Lowest level of a quantum-well structure with 100 meV barriers

In this cross-section the outer rectangles reach to infinity. The inner columns are 4, 8 and 8 nm wide, and the inner rows, from the top, 5, 6 and 6 nm high.

  1    2    3    4    5
  6   [7]  [8]   9   10
 11   12  [13] [14]  15
 16  [17] [18] [19] [20]
 21   22   23   24   25

Brackets mark the well material, with V = 0 and effective mass m = 0.35. Elsewhere V = 100 meV and m = 0.4. Bound the lowest level E of −∇·c∇ + V in the plane, where c = (38.1/m) meV·nm², and its binding energy below the continuum of the quantum wells. Where is the coarse lower bound's slack?

Bounds, including those on the binding energy, are rounded outwards (lower ones down, upper ones up). Gaps and binding energies come from the printed bounds.

In meV and nm, c = 108.9 in the well and 95.25 outside. Motion along any one column or row costs at least that line's one-dimensional lowest level ε.

line | well widths | ε ≥
column 1, 6, 11, 16, 21 | no well | 100
column 2, 7, 12, 17, 22 | 5 nm and 6 nm | 15.6
column 3, 8, 13, 18, 23 | 17 nm | 2.9
column 4, 9, 14, 19, 24 | 12 nm | 5.2
column 5, 10, 15, 20, 25 | 6 nm | 15.6
row 1, 2, 3, 4, 5 | no well | 100
row 6, 7, 8, 9, 10 | 12 nm | 5.2
row 11, 12, 13, 14, 15 | 16 nm | 3.2
row 16, 17, 18, 19, 20 | unbounded | 0
row 21, 22, 23, 24, 25 | no well | 100

The outermost lines put the continuum's edge between 15.6848 and 15.6849. With ε as the potential along the other axis, and the smaller c throughout, the adiabatic bound is E ≥ 5.9 by columns and 5.0 by rows. Hard walls around a 16×12 nm rectangle give E ≤ 108.9×25π²/2304 ≤ 11.7, already a bound state.

Hersch's method gives each shared border its own number p, and adds p∫ψ² over that border to the energy on one side and −p∫ψ² on the other, which changes nothing in total. Each rectangle then separates into intervals with these Robin coefficients at their ends (c∂ψ/∂n + pψ = 0), and E is at least the lowest rectangle's level. The table gives each interval's two coefficients and its ground state, with rounded constants and coordinates measured within the rectangle, and adds up the exact levels, each rounded down.

rectangle | x ends: ground state | y ends: ground state | level ≥
1 | (open, −71.7): exp(0.753x) | (−61, open): exp(−0.640y) | 100 − 54.0 − 39.1 = 6.9
2 | (71.7, −15.8): sin(0.110x + 0.15) | (−94.7, open): exp(−0.994y) | 100 + 1.1 − 94.2 = 6.9
3 | (15.8, 89.6): sin(0.241(8−x) + 0.25) | (−96.9, open): exp(−1.02y) | 100 + 5.5 − 98.6 = 6.9
4 | (−89.6, 2.1): cosh(0.941(8−x) + 0.023) | (−29, open): exp(−0.304y) | 100 − 84.3 − 8.9 = 6.8
5 | (−2.1, open): exp(−0.0220x) | (−94.1, open): exp(−0.988y) | 100 − 0.1 − 93.0 = 6.9
6 | (open, −102.1): exp(1.07x) | (75.1, 61): sin(0.416y + 0.49) | 100 − 109.5 + 16.4 = 6.9
7 | (102.1, −35.1): sinh(0.291x + 0.32) | (40.4, 94.7): sin(0.384(5−y) + 0.42) | −9.3 + 16.0 = 6.7
8 | (35.1, 47.2): sin(0.246(8−x) + 0.52) | (−17.2, 96.9): sin(0.0510(5−y) + 0.057) | 6.6 + 0.2 = 6.8
9 | (−47.2, 55.5): sinh(0.496(8−x) + 1.3) | (−81.4, 29): cosh(0.855(5−y) + 0.37) | 100 − 23.4 − 69.6 = 7.0
10 | (−55.5, open): exp(−0.583x) | (−76.1, 94.1): sinh(0.799(5−y) + 1.1) | 100 − 32.4 − 60.8 = 6.8
11 | (open, −54.6): exp(0.573x) | (−75.8, −75.1): cosh(0.805(6−y) − 2.3) | 100 − 31.3 − 61.8 = 6.9
12 | (54.6, −81.9): cosh(0.860x + 0.80) | (−42.5, −40.4): cosh(0.486(6−y) − 1.3) | 100 − 70.5 − 22.6 = 6.9
13 | (81.9, 6): sin(0.198x + 0.26) | (2.2, 17.2): cos(0.154y − 0.13) | 4.2 + 2.5 = 6.7
14 | (−6, 77.8): sin(0.122(8−x) + 0.17) | (0.8, 81.4): sin(0.220(6−y) + 0.29) | 1.6 + 5.2 = 6.8
15 | (−77.8, open): exp(−0.817x) | (−53.1, 76.1): sinh(0.557(6−y) + 0.86) | 100 − 63.6 − 29.6 = 6.8
16 | (open, −100.4): exp(1.05x) | (63.9, 75.8): sin(0.368(6−y) + 0.43) | 100 − 105.9 + 12.8 = 6.9
17 | (100.4, −30.4): sinh(0.231x + 0.26) | (94.7, 42.5): sin(0.341y + 0.37) | −5.9 + 12.6 = 6.7
18 | (30.4, 0.8): sin(0.143x + 0.47) | (94.8, −2.2): sin(0.207y + 0.23) | 2.2 + 4.6 = 6.8
19 | (−0.8, 27): sin(0.129(8−x) + 0.48) | (94.8, −0.8): sin(0.216y + 0.24) | 1.8 + 5.0 = 6.8
20 | (−27, open): exp(−0.248x) | (92.8, 53.1): sin(0.354y + 0.39) | −6.7 + 13.6 = 6.9
21 | (open, −69.1): exp(0.725x) | (open, −63.9): exp(0.671y) | 100 − 50.2 − 42.9 = 6.9
22 | (69.1, −15.7): sin(0.108x + 0.15) | (open, −94.7): exp(0.994y) | 100 + 1.1 − 94.2 = 6.9
23 | (15.7, 0.1): cos(0.119x − 0.94) | (open, −94.8): exp(0.995y) | 100 + 1.3 − 94.4 = 6.9
24 | (−0.1, 15.7): cos(0.118x + 0.0089) | (open, −94.8): exp(0.995y) | 100 + 1.3 − 94.4 = 6.9
25 | (−15.7, open): exp(−0.165x) | (open, −92.8): exp(0.974y) | 100 − 2.6 − 90.5 = 6.9

Hence E ≥ 6.7, set by rectangles 7, 13 and 17. Subdividing tightens this. Each row below uses the optimal p on its grid for the lower bound, and Rayleigh–Ritz with piecewise biquadratic functions for the upper one. Those end in exponential tails.

parts per inner side | per open side | numbers p | lower | upper | gap/binding | time
1 | 1 | 40 | 6.881 | 7.341 | 5.4% | 8 ms
2 | 2 | 180 | 7.033 | 7.179 | 1.7% | 20 ms
4 | 4 | 760 | 7.111 | 7.153 | 0.49% | 50 ms
8 | 8 | 3120 | 7.138 | 7.149 | 0.13% | 0.3 s
16 | 17 | 13284 | 7.1456 | 7.1484 | 0.033% | 2.1 s

It binds by 8.5364 to 8.5393 meV (the table divides by the first), where the adiabatic bound allows 9.8 and the certificate 9.0.

With undivided rectangles, the best p makes all 25 levels equal, and their Lagrange multipliers act as probabilities. On the best trial state the 25 inequalities have a total slack of 7.1484 − 6.881 ≈ 0.27. The shares, uncertified, are:

rectangle | multiplier | trial probability | slack
13 | 30.5% | 30.3% | 24.7%
18 | 19.9% | 21.9% | 5.7%
14 | 20.3% | 20.3% | 13.6%
19 | 19.1% | 19.4% | 9.1%
8 | 6.1% | 4.8% | 15.2%
20 | 1.5% | 1.0% | 3.3%
17 | 1.1% | 0.9% | 3.0%
9 | 0.3% | 0.3% | 12.6%
12 | 0.2% | 0.3% | 5.1%
7 | 0.5% | 0.3% | 1.6%
15 | 0.1% | 0.1% | 5.7%
the other 14 together | 0.4% | 0.4% | 0.4%